Density-matrix bounds for acrolein (H₂CCHCHO) as it twists about C1–C2, (6e, 6o)

The model geometry is planar Cs, with these bond lengths in Å: C1–C2 1.33; C2–C3 1.46; C3–O 1.20; C1–H1 1.08; C1–H2 1.08; C2–H3 1.08; C3–H4 1.11. Angles: C3–C2–C1 122°, O–C3–C2 125°, H3–C2–C1 122°, H1–C1–C2 122°, H2–C1–C2 121°, H4–C3–C2 114°. Dihedrals: O–C3–C2–C1 180°, C3–C2–C1–H1 180°. From there the two halves turn rigidly about C1–C2, until the dihedral H1–C1–C2–C3 is θ = 180°, 160°, 140°, 125°, 110°, 100° and 90°. At each point H is the Coulomb Hamiltonian of 6 electrons in the 6 natural orbitals of a singlet CASSCF/6-31G solution, with 12 inner orbitals kept full. This finite model is defined by its integrals in double precision, and its lower bounds say nothing about the continuum.

Orbitals at 180° (main atomic weights):
1: σ(C1–C2); C1 2p 38%, C2 2p 37%
2: π(C–C, C–O); C2 2p 35%, C1 2p 25%, C3 2p 24%
3: π(C1–C2, C3–O); O 2p 46%, C1 2p 23%, C3 2p 16%
4: π*(C1–C2, C3–O); C3 2p 31%, C1 2p 29%, O 2p 27%
5: π*(C–C, C–O); C2 2p 38%, C3 2p 28%, C1 2p 23%
6: σ*(C1–C2); C1 2p 27%, C2 2p 26%, C2 2s 23%

E(θ) is H's lowest singlet eigenvalue, in millihartree (mEh) from −190.673 hartree. The correlation energy will mean its depth below the restricted Hartree–Fock solution of H that is reached from Φ, the closed-shell determinant of these orbitals with most weight in that state. How do the lower bounds hold up along this path, and do MP2 or coupled cluster fall below them?

Energy bounds are rounded outwards (lower ones down, upper ones up), and MP2, CCSD and CCSD(T) energies towards E. The bounds' gaps, and the percentages that follow, come from the printed numbers.

⟨H⟩ is linear in the one- and two-electron density matrices (the moments), so its minimum under conditions that every state obeys is a lower bound, here certified in interval arithmetic. The minimizing moments are called the optimum. With annihilators a, occupations n = a†a and their total N, ⟨B†B⟩ ≥ 0 for any linear combination B of monomials aa (D), a†a† (Q) or a†a (G). For aaa (T1) or a†aa (T2), the three-electron terms cancel in ⟨B†B + BB†⟩ ≥ 0. The moments are spin-invariant, and obey the sum rules ⟨X(N − 6)⟩ = ⟨XS_z⟩ = 0 for X = 1 or a†a.

Full CI gives the trial state Ψ, which is numerically exact, so the gaps below are the lower bounds' own slack.
θ | natural occupations | weight of Φ | correlation energy | E ≤
180° | 1.98 1.93 1.90 0.11 0.06 0.02 | 0.91 | 95.2 | −95.940
160° | 1.98 1.93 1.89 0.11 0.06 0.02 | 0.91 | 95.8 | −87.669
140° | 1.98 1.93 1.88 0.13 0.07 0.02 | 0.90 | 97.9 | −63.358
125° | 1.98 1.92 1.85 0.16 0.07 0.02 | 0.88 | 101 | −35.714
110° | 1.98 1.92 1.75 0.26 0.08 0.02 | 0.83 | 109 | −2.672
100° | 1.99 1.91 1.52 0.48 0.08 0.01 | 0.72 | 122 | 17.884
90° | 1.99 1.91 1.00 1.00 0.09 0.01 | 0.01 | 159 | 27.317
At 90°, Φ's low weight depends on the choice of orbitals: Ψ's leading configuration has two open shells, and mixing those gives a closed-shell determinant with at least half that configuration's weight.

Lower bounds, with each gap as a share of the correlation energy:
θ | DQ | DQG | DQG+T1 | DQG+T1+T2
180° | −225.3 (136%) | −99.37 (3.6%) | −96.651 (0.75%) | −96.005 (0.068%)
160° | −216.5 (134%) | −91.23 (3.7%) | −88.386 (0.75%) | −87.734 (0.068%)
140° | −190.1 (129%) | −67.37 (4.1%) | −64.095 (0.75%) | −63.424 (0.067%)
125° | −159.1 (122%) | −40.40 (4.6%) | −36.470 (0.75%) | −35.778 (0.063%)
110° | −124.3 (112%) | −8.50 (5.3%) | −3.437 (0.70%) | −2.729 (0.052%)
100° | −115.3 (109%) | 11.41 (5.3%) | 17.169 (0.59%) | 17.840 (0.036%)
90° | −113.0 (88%) | 21.27 (3.8%) | 26.830 (0.31%) | 27.293 (0.015%)
mean seconds | 0.04 | 0.09 | 0.2 | 1.1

Next is the DQG optimum, uncertified. An eigenvalue is the least value of a condition's mean square over B with coefficients of norm 1 (– if above −10⁻⁵).
θ | DQG gap | largest difference from Ψ's occupations | T1 eigenvalue | T2 eigenvalue | gap closed by T1
180° | 3.43 | 0.0087 | −0.0049 | −0.0078 | 79%
160° | 3.561 | 0.0096 | −0.0050 | −0.0081 | 80%
140° | 4.012 | 0.012 | −0.0056 | −0.0091 | 82%
125° | 4.686 | 0.015 | −0.0064 | −0.010 | 84%
110° | 5.828 | 0.015 | −0.0075 | −0.012 | 87%
100° | 6.474 | 0.0059 | −0.0090 | −0.014 | 89%
90° | 6.047 | 0.0041 | −0.012 | −0.016 | 92%

At 180°, Ψ has the leading weights |222000⟩ 0.909, |211110⟩ 0.029, |220200⟩ 0.028 (digits are occupations of that point's natural orbitals, in order). The DQG optimum violates T1, for example on orbitals 1 [σ(C1–C2)], 3 [π(C1–C2, C3–O)] and 6 [σ*(C1–C2)]. Take B₁ = a₆↑a₃↑a₁↓ and B₂ = a₆↓a₃↑a₁↑ (braces are anticommutators).
rounded mean of | Ψ | DQG
{B₁†, B₁} = n₁↓n₃↑n₆↑ + (1−n₁↓)(1−n₃↑)(1−n₆↑) = 1 − n₁↓ − n₃↑ − n₆↑ + n₁↓n₃↑ + n₁↓n₆↑ + n₃↑n₆↑ | 0.0051 | 0.0047
{B₂†, B₂} = n₁↑n₃↑n₆↓ + (1−n₁↑)(1−n₃↑)(1−n₆↓) | 0.0034 | 0.0015
{B₁†, B₂} = [n₃↑ + (1−n₃↑)]a†₁↓a†₆↑a₆↓a₁↑ = a†₁↓a†₆↑a₆↓a₁↑ | −0.0036 | −0.0037
In the last column the cross term's size exceeds the Cauchy–Schwarz limit √(0.0047×0.0015) = 0.0027. For B = B₁ + B₂, ⟨B†B + BB†⟩ = 0.0047 + 0.0015 − 2×0.0037 = −0.0012, against 0.0013 in Ψ. Alone, this 2×2 block gains next to nothing.

That optimum also violates T2, for example on orbitals 1 [σ(C1–C2)], 4 [π*(C1–C2, C3–O)] and 6 [σ*(C1–C2)]. For B = a†₄↓a₆↑a₁↑, {B†, B} = n₁↑(1−n₄↓)n₆↑ + (1−n₁↑)n₄↓(1−n₆↑) = n₄↓ − n₁↑n₄↓ + n₁↑n₆↑ − n₄↓n₆↑ has the mean 0.0005 in Ψ, but −0.0009 in that optimum. Alone, this inequality gains next to nothing.

At 100°, where the DQG gap is largest in mEh, Ψ has the leading weights |222000⟩ 0.719, |220200⟩ 0.215, |211110⟩ 0.021. The DQG optimum violates T2, for example on orbitals 2 [π(C3–O)], 3, 4 [mixed] and 5 [π*(C2–C3, C3–O)]. Take B₁ = a†₅↓a₅↑a₃↑ and B₂ = a†₄↓a₅↑a₂↑.
rounded mean of | Ψ | DQG
{B₁†, B₁} = n₃↑n₅↑(1−n₅↓) + (1−n₃↑)(1−n₅↑)n₅↓ = n₅↓ + n₃↑n₅↑ − n₃↑n₅↓ − n₅↑n₅↓ | 0.0078 | 0.0040
{B₂†, B₂} = n₂↑(1−n₄↓)n₅↑ + (1−n₂↑)n₄↓(1−n₅↑) | 0.0030 | 0.0000
{B₁†, B₂} = −[n₅↑ + (1−n₅↑)]a†₃↑a†₄↓a₅↓a₂↑ = −a†₃↑a†₄↓a₅↓a₂↑ | 0.0040 | 0.0043
In the last column B₂ has a mean square of about zero, which by Cauchy–Schwarz leaves no room for such a cross term. For B = B₁ − B₂, ⟨B†B + BB†⟩ = 0.0040 + 0.0000 − 2×0.0043 = −0.0046, against 0.0028 in Ψ. Alone, this 2×2 block gives E ≥ 11.55, closing 2.2% of the gap.

That optimum also violates T1, for example on orbitals 2 [π(C3–O)], 3, 4 [mixed] and 5 [π*(C2–C3, C3–O)]. Take B₁ = a₅↑a₄↓a₂↑ and B₂ = a₄↓a₄↑a₃↑.
rounded mean of | Ψ | DQG
{B₁†, B₁} = n₂↑n₄↓n₅↑ + (1−n₂↑)(1−n₄↓)(1−n₅↑) = 1 − n₂↑ − n₄↓ − n₅↑ + n₂↑n₄↓ + n₂↑n₅↑ + n₄↓n₅↑ | 0.0175 | 0.0164
{B₂†, B₂} = n₃↑n₄↑n₄↓ + (1−n₃↑)(1−n₄↑)(1−n₄↓) | 0.0030 | 0.0008
{B₁†, B₂} = −[n₄↓ + (1−n₄↓)]a†₂↑a†₅↑a₄↑a₃↑ = −a†₂↑a†₅↑a₄↑a₃↑ | 0.0052 | 0.0071
In the last column the cross term's size exceeds the Cauchy–Schwarz limit √(0.0164×0.0008) = 0.0036. For B = B₁ − 2B₂, ⟨B†B + BB†⟩ = 0.0164 + 4×0.0008 − 4×0.0071 = −0.0088, against 0.0087 in Ψ. Alone, this 2×2 block gives E ≥ 11.45, closing 0.6% of the gap.

At 90°, Ψ has the leading weights |221100⟩ 0.919, |201120⟩ 0.025, |211110⟩ 0.024. The DQG optimum violates T1, for example on orbitals 2 [π(C3–O)], 3 [nonbonding] and 4 [C1 2p]. Take B₁ = a₄↓a₃↑a₂↑ and B₂ = a₄↓a₄↑a₂↑.
rounded mean of | Ψ | DQG
{B₁†, B₁} = n₂↑n₃↑n₄↓ + (1−n₂↑)(1−n₃↑)(1−n₄↓) = 1 − n₂↑ − n₃↑ − n₄↓ + n₂↑n₃↑ + n₂↑n₄↓ + n₃↑n₄↓ | 0.480 | 0.485
{B₂†, B₂} = n₂↑n₄↑n₄↓ + (1−n₂↑)(1−n₄↑)(1−n₄↓) | 0.008 | 0.002
{B₁†, B₂} = [n₂↑n₄↓ − (1−n₂↑)(1−n₄↓)]a†₃↑a₄↑ = −(1 − n₂↑ − n₄↓)a†₃↑a₄↑ | −0.060 | −0.061
In the last column the cross term's size exceeds the Cauchy–Schwarz limit √(0.485×0.002) = 0.031. For B = B₁ + 6B₂, ⟨B†B + BB†⟩ = 0.485 + 36×0.002 − 12×0.061 = −0.175, against 0.048 in Ψ. Alone, this 2×2 block, the better of two tried, gives E ≥ 21.38, closing 1.8% of the gap.

MP2, CCSD (iterated from the CISD amplitudes) and CCSD(T) are floating-point values for the same H, on the restricted Hartree–Fock solution that Φ relaxes to. A value below a lower bound is marked with the first rung that shows it. Unmarked values lie above E.
θ | HOMO–LUMO gap (hartree) | MP2 | CCSD | CCSD(T)
180° | 0.55 | −64.9 | −95.48 | −95.73
160° | 0.54 | −56.2 | −87.19 | −87.46
140° | 0.51 | −30.0 | −62.83 | −63.14
125° | 0.47 | 0.9 | −35.11 | −35.49
110° | 0.40 | 42.5 | −1.94 | −2.529
100° | 0.34 | 78.5 | 18.74 | 17.54 < DQG+T1+T2
90° | 0.28 | 125.3 | 28.03 | 23.5 < DQG+T1
CCSD(T) is below this H's exact energy at 100° and 90°, at 90° by at least 27.293 − 23.5 = 3.793 mEh (2.4% of the correlation energy).

One point's lower bound and another's upper bound enclose E(90°) − E(180°), which the trial energies put at 123.257.
conditions | at least | at most | width over that
DQG | 21.27 − (−95.940) = 117.21 | 27.317 − (−99.37) = 126.687 | 7.7%
DQG+T1 | 26.830 − (−95.940) = 122.77 | 27.317 − (−96.651) = 123.968 | 0.97%
DQG+T1+T2 | 27.293 − (−95.940) = 123.233 | 27.317 − (−96.005) = 123.322 | 0.072%
DQG proves that 180° is the lowest of these points in this orbital space, whereas DQ cannot rule out 160°, 140°, 125°, 110°, 100° or 90°.